Exactly solvable pieces for the spin-1 Heisenberg model on the square-hexagon-dodecagon lattice, J = (1/2, 1, 1)

Spins 1 sit on the infinite square-hexagon-dodecagon lattice (4.6.12). Its 2D cell has twelve sites (A1 to A12), and A10(−1,1) is A10 shifted by (−1,1) cells. Each cell's 18 bonds form three symmetry classes:
class 1, J₁ = 1/2: A1–A4, A2–A3, A5–A6, A7–A9, A8–A11, A10–A12 (making dimers)
class 2, J₂ = 1: A1–A2, A3–A4, A5–A11, A6–A8, A7–A10, A9–A12 (making dimers)
class 3, J₃ = 1: A1–A5, A2–A10(−1,1), A3–A8(0,1), A4–A9, A6–A7, A11–A12(−1,0) (making dimers)
H = Σ J Sᵢ·Sⱼ counts each bond once, with ħ = 1. Bound the ground-state energy per site, e.

Decimal bounds are rounded outwards (lower ones down, upper ones up). Gaps and percentages come from the printed numbers.

Let cₖ be the mean of ⟨S·S⟩ over class k. The classes have 1/2, 1/2 and 1/2 bonds per site, so e = (1/4)c₁ + (1/2)c₂ + (1/2)c₃. An operator inequality on a small piece, averaged over its symmetry copies, constrains c₁, c₂ and c₃ in any state. Minimizing e under such constraints gives a lower bound. A piece's sites are numbered as listed, and a sum of spins shares its letter with its quantum number.

Single bonds allow −2 ≤ c₁, c₂, c₃ ≤ 1, so e ≥ −5/2, with the optimum c = (−2, −2, −2).

Stars.
(a) On the two-arm star {A1, A2, A5}, K = S₂+S₃ and T = S₁+K give S₁·K = (1/2)T(T+1) − (1/2)K(K+1) − 1, with minimum −3 at (K, T) = (2, 1) (next −2 at (1, 0), then −1 at (1, 1) and (2, 2)). Its bonds 1–2 (class 2) and 1–3 (class 3) give c₂ + c₃ ≥ −3, which the last optimum's −4 violates.
(b) On the three-arm star {A1, A2, A4, A5}, K = S₂+S₃+S₄ and T = S₁+K give S₁·K = (1/2)T(T+1) − (1/2)K(K+1) − 1, with minimum −4 at (K, T) = (3, 2) (next −3 at (2, 1), then −2 at (1, 0)). Its bonds 1–3 (class 1), 1–2 (class 2) and 1–4 (class 3) give c₁ + c₂ + c₃ ≥ −4, which the last optimum's −6 violates.
By (a) and (b), e = (1/4)(c₂ + c₃) + (1/4)(c₁ + c₂ + c₃) ≥ −3/4 − 1 = −7/4, now at c = (−1, −1, −2).

Complete multipartite pieces.
(c) On the square {A1, A3, A2, A4} (opposite corners first), K = S₁+S₂, L = S₃+S₄ and T = K+L give K·L = (1/2)T(T+1) − (1/2)L(L+1) − (1/2)K(K+1), with minimum −6 at (K, L, T) = (2, 2, 0) (next −5 at (2, 2, 1)). Its bonds 1–4, 2–3 (class 1) and 1–3, 2–4 (class 2) give 2c₁ + 2c₂ ≥ −6, which the last optimum's −4 satisfies.
They gain nothing, as c = (−1, −1, −2) still satisfies the one inequality kept for these pieces.

Trial states give upper bounds.
Put A2, A4, A5, A7, A8 and A12 down and A1, A3, A6, A9, A10 and A11 up in every cell. Then 6 of 6, 6 of 6 and 6 of 6 bonds are antiparallel, so c = (−1, −1, −1) and e ≤ −5/4 = −1.25.
On each antiparallel bond of class 2 or 3, with i up and j down, now apply exp(−2iθ SˣᵢSʸⱼ), and write s = sin θ, u = cos θ. These gates commute, and a partner of spin S shortens a site's mean spin by u^(2S). Summing 2S over a site's partners gives m = 4. With g = uᵐ⁻¹, a gated bond's ⟨S·S⟩ is multiplied by gᵢgⱼ + s(gᵢ + gⱼ), and any other's by u^(2S) for each partner that its ends don't share:
  c₁ = −u⁸
  c₂ = −u⁶ − 2su³
  c₃ = −u⁶ − 2su³
At s = 0.22, c ≈ (−0.82001, −1.27016, −1.27016) and e ≤ −1.4751.

Each row keeps the pieces above it, except in the last column. Gaps run from the exact fractions above to the −1.4751 of the gated state, relative to its magnitude.
pieces added | inequalities kept for these pieces (the strongest for each left side) | e ≥ | gap | e ≥ from these and single bonds
single bonds | 6 | −2.5000 | 69% | −2.5000
stars | 4 | −1.7500 | 19% | −1.7500
complete multipartite pieces | 1 | −1.7500 | 19% | −2.2500
The last column also rests on:
  for complete multipartite pieces, e = (1/4)c₂ + (1/2)c₃ + (1/8)(2c₁ + 2c₂) ≥ −1/2 − 1 − 3/4 = −9/4
Of the inequalities kept in all rows together, two aren't printed above, as no bound in the table needs them.

So −1.7500 ≤ e ≤ −1.4751. The gated state leaves slack 0.4597 in (a) and 0.6397 in (b). Multiplied by 1/4 and 1/4, that is 42% and 58% of the gap of 0.2749. With e ≤ −1.4751, the inequalities above force c₁ ≤ 0.100; c₂ ≤ 0.050; c₃ ≤ −0.450.

Varying J₃ alone needs no new inequality. The bound is then a broken line:
J₃ | optimal c | e ≥
0 to 1 | (−1, −2, −1) | −5/4 − (1/2)J₃
1 to 2 | (−1, −1, −2) | −3/4 − J₃